Josephson-coupled rotors on an open chain of four sites

Each site has an angle θᵢ of period 2π, with Lᵢ = −i∂/∂θᵢ and θᵢⱼ = θᵢ − θⱼ. Enclose the lowest eigenvalue E₀ of
  (a) H = L₁² + L₂² + L₃² + L₄² − 20 cos θ₁₂ − 6 cos θ₂₃ − 20 cos θ₃₄
  (b) H = 3L₁² + L₂² + 3L₃² + 2L₄² − 6 cos θ₁₂ − 6 cos θ₂₃ − 40 cos θ₃₄
  (c) H = L₁² + L₂² + L₃² + L₄² − 12 cos θ₁₂ − 20 cos θ₂₃ − 12 cos θ₃₄
  (d) H = 2L₁² + L₂² + L₃² + L₄² − 20 cos θ₁₂ − 20 cos θ₂₃ − 8 cos θ₃₄

Bounds are rounded outwards (lower ones down, upper ones up). Percentages come from the rounded numbers as printed.

(a) For positive ψ, the least value of Hψ/ψ is a lower bound (Barta). Take ln ψ = 2 cos θ₁₂ + (1/2) cos θ₂₃ + 2 cos θ₃₄. With aᵢⱼ for its coefficients and sᵢ = Σⱼ aᵢⱼ, Lᵢ²ψ/ψ = Σⱼ aᵢⱼ cos θᵢⱼ − (Σⱼ aᵢⱼ sin θᵢⱼ)², and by Cauchy–Schwarz the square is at most sᵢΣⱼ aᵢⱼ sin²θᵢⱼ. The sites have s = 2, 5/2, 5/2, 2. For H = Σ CᵢLᵢ² − Σ Jᵢⱼ cos θᵢⱼ, a bond with cosine c then contributes at least −aᵢⱼ(Cᵢsᵢ + Cⱼsⱼ)(1 − c²) − [Jᵢⱼ − aᵢⱼ(Cᵢ + Cⱼ)]c:
  1–2, 3–4: −9(1 − c²) − 16c ≥ −145/9, at c = 8/9
  2–3: −(5/2)(1 − c²) − 5c ≥ −5, at c = 1
Adding the minima, E₀ ≥ −335/9 ≥ −37.2223.

For an upper bound, take cos⁸(θ₁₂/2) cos⁴(θ₂₃/2) cos⁸(θ₃₄/2). These bonds form a tree, so their angles are independent. A power n has ⟨cos θ⟩ = n/(n + 1), and adds n²/(8n − 4) to ⟨L²⟩ at each end. So ⟨H⟩ = 2·(16/15) + 2·(4/7) + 2·(16/15) − 20·(8/9) − 6·(4/5) − 20·(8/9) ≤ −34.9460.

Hence −37.2223 ≤ E₀ ≤ −34.9460, a gap of 21% of the trial energy's height above the classical minimum (46 − 34.946 = 11.054). Numerically (uncertified) E₀ ≈ −35.4338, so the lower bound has 79% of the slack.

(b) Take ln ψ = (1/2) cos θ₁₂ + (1/2) cos θ₂₃ + (3/2) cos θ₃₄. The sites have s = 1/2, 1, 2, 3/2. The bonds give
  1–2: −(5/4)(1 − c²) − 4c ≥ −4, at c = 1
  2–3: −(7/2)(1 − c²) − 4c ≥ −65/14, at c = 4/7
  3–4: −(27/2)(1 − c²) − (65/2)c ≥ −65/2, at c = 1
Adding the minima, E₀ ≥ −288/7 ≥ −41.1429.

For an upper bound, take cos²(θ₁₂/2) cos²(θ₂₃/2) cos⁸(θ₃₄/2). So ⟨H⟩ = 4·(1/3) + 4·(1/3) + 5·(16/15) − 6·(2/3) − 6·(2/3) − 40·(8/9) = −320/9 ≤ −35.5555.

Hence −41.1429 ≤ E₀ ≤ −35.5555, a gap of 34% of the trial energy's height above the classical minimum (52 − 35.5555 = 16.4445). Numerically E₀ ≈ −36.6265, so the lower bound has 81% of the slack.

(c) Take ln ψ = (3/2) cos θ₁₂ + (3/2) cos θ₂₃ + (3/2) cos θ₃₄. The sites have s = 3/2, 3, 3, 3/2. The bonds give
  1–2, 3–4: −(27/4)(1 − c²) − 9c ≥ −39/4, at c = 2/3
  2–3: −9(1 − c²) − 17c ≥ −613/36, at c = 17/18
Adding the minima, E₀ ≥ −1315/36 ≥ −36.5278.

For an upper bound, take cos⁶(θ₁₂/2) cos⁸(θ₂₃/2) cos⁶(θ₃₄/2). So ⟨H⟩ = 2·(9/11) + 2·(16/15) + 2·(9/11) − 12·(6/7) − 20·(8/9) − 12·(6/7) ≤ −32.9431.

Hence −36.5278 ≤ E₀ ≤ −32.9431, a gap of 32% of the trial energy's height above the classical minimum (44 − 32.9431 = 11.0569). Numerically E₀ ≈ −33.5424, so the lower bound has 83% of the slack.

(d) Take ln ψ = (3/2) cos θ₁₂ + (3/2) cos θ₂₃ + cos θ₃₄. The sites have s = 3/2, 3, 5/2, 1. The bonds give
  1–2: −9(1 − c²) − (31/2)c ≥ −2257/144, at c = 31/36
  2–3: −(33/4)(1 − c²) − 17c ≥ −17, at c = 1
  3–4: −(7/2)(1 − c²) − 6c ≥ −85/14, at c = 6/7
Adding the minima, E₀ ≥ −38.7451.

For an upper bound, take cos⁶(θ₁₂/2) cos⁸(θ₂₃/2) cos⁴(θ₃₄/2). So ⟨H⟩ = 3·(9/11) + 2·(16/15) + 2·(4/7) − 20·(6/7) − 20·(8/9) − 8·(4/5) ≤ −35.5898.

Hence −38.7451 ≤ E₀ ≤ −35.5898, a gap of 25% of the trial energy's height above the classical minimum (48 − 35.5898 = 12.4102). Numerically E₀ ≈ −36.1328, so the lower bound has 83% of the slack.